Moment bounds for a triangle of two-orbital ions with six electrons

The cluster has six orbitals and six electrons, with model parameters in eV:
- ions A, B and C: orbitals a and b at ε = 0, with a raised by 1; U = 5, J = 0.8
Each atom has Σ εᵢnᵢ + U Σ nᵢ↑nᵢ↓, plus Kanamori's (U − 5J/2)nᵢnⱼ − 2J Sᵢ·Sⱼ + J(c†ᵢ↑c†ᵢ↓cⱼ↓cⱼ↑ + h.c.) for each pair of its orbitals. The hopping −t Σσ (c†ᵢσ cⱼσ + h.c.) has t = 0.4 for A(a)–B(a), B(a)–C(a) and A(a)–C(a).

E(S) is this finite model's lowest energy with total spin S, measured from 10.8 eV, the rounded minimum without hopping. Do high-degree operators on single atoms or bilinears between atoms give the better lower bound?

Bounds are rounded outwards (lower ones down, upper ones up, after a tiny safety margin that can shift even round values). Gaps and percentages come from the printed numbers, and those marked ≤ are rounded up.

Writing n(s) for n electrons with spin s, the interacting atoms have these lowest energies at and near their fillings:
- A, B and C: 1(1/2) at 0; 2(0) at 4.719; 2(1) at 3.6; 3(1/2) at 12

Without hopping, a lowest state has 2(1) on A, 2(1) on B and 2(1) on C, at 3.6 + 3.6 + 3.6. With it, numerical eigenvectors give E(0) ≤ −0.16273, E(1) ≤ −0.13812, E(2) ≤ −0.08694 and E(3) ≤ 0.0001. For certified lower bounds we minimize ⟨H⟩ over symmetric moments that make ⟨X†Y⟩ positive semidefinite for X and Y in one list for the whole cluster, in a state annihilated by Σnᵢ − 6, by the total Sᶻ − S and S⁺, and by operators that lead to an impossible sector. The list always has 1, c, c† and the bilinears within each atom.

One route adds the bilinears between atoms, which gives the D, Q and G conditions. The other makes each interacting atom's density matrix positive, and adds the spin-½ parts of its cubic operators c†cc and quintic ones c†c†ccc, with adjoints, in which just one orbital, a hopping one, appears an odd number of times. For example, with A's orbitals numbered in order, the commutator of c₁↑ with that atom's energy is c₁↑ + 5n₁↓c₁↑ + 2.6n₂↑c₁↑ + 3.4n₂↓c₁↑ − 0.8S⁻₂c₁↓ + 0.8c†₁↓c₂↓c₂↑. Spin dressing adds Sᶻc↑ + S⁻c↓, with an ion's spin and another atom's hopping electron.

constraints | moments for each S | seconds | E(0) ≥ | E(1) ≥ | E(2) ≥ | gap/|E(0)|
atomic density matrices | 20, 35, 35 | 0.2 | −1.201 | −1.201 | −0.801 | 638%
those + cubic | 34, 63, 63 | 0.3 | −0.2506 | −0.2221 | −0.1225 | 54%
those + cubic + quintic | 64, 123, 123 | 0.5 | −0.2427 | −0.2175 | −0.1222 | 49%
DQG | 27, 52, 52 | 0.3 | −0.1888 | −0.1560 | −0.08695 | 16%
DQG + atomic density matrices | 30, 57, 57 | 0.4 | −0.1888 | −0.1560 | −0.08695 | 16%
both routes | 70, 137, 137 | 0.6 | −0.1833 | −0.1550 | −0.08695 | 13%
both + spin dressing | 88, 177, 177 | 0.8 | −0.16356 | −0.1403 | −0.08695 | 0.51%

For the singlet, which hopping takes down to −0.163 eV, the atomic route leaves 3.1 times the gap that DQG does. The trial states put the triplet 24.61 meV above the singlet, and the table proves at least 22.43 meV. These are some uncertified optimal moments for S = 0, each rounded on its own, where a hop is Σσ (c†c + h.c.).

mean of | first row | with cubic | DQG | last row | trial state, symmetrized
electrons in A(a) | 1.000 | 1.000 | 0.999 | 1.000 | 1.000
electrons in A(b) | 1.000 | 1.000 | 1.001 | 1.000 | 1.000
spin squared on A | 2.000 | 1.962 | 1.967 | 1.977 | 1.977
hop A(a)–B(a) | 1.000 | 0.405 | 0.308 | 0.269 | 0.267
spin product of A and B | −1.000 | −0.981 | −0.983 | −0.988 | −0.989

Scaling every hopping changes the comparison as follows.

S | factor | E(S) ≤ | with cubic | gap | DQG | gap
0 | 0.25 | −0.0103 | −0.0161 | 56% | −0.0121 | 17%
0 | 0.5 | −0.0412 | −0.0641 | 56% | −0.0480 | 17%
0 | 2 | −0.6211 | −0.924 | 49% | −0.7130 | 15%
0 | 4 | −2.1496 | −2.914 | 36% | −2.547 | 18%
1 | 0.25 | −0.0086 | −0.0139 | 62% | −0.0097 | 13%
1 | 0.5 | −0.0345 | −0.0554 | 61% | −0.0388 | 12%
1 | 2 | −0.5489 | −0.863 | 57% | −0.6262 | 14%
1 | 4 | −2.0286 | −2.840 | 40% | −2.408 | 19%
2 | 0.25 | −0.005189 | −0.0071 | 37% | −0.005190 | ≤0.02%
2 | 0.5 | −0.020955 | −0.0289 | 38% | −0.020957 | ≤0.01%
2 | 2 | −0.39057 | −0.557 | 43% | −0.39058 | ≤0.01%
2 | 4 | −1.78473 | −2.111 | 18% | −1.78474 | ≤0.01%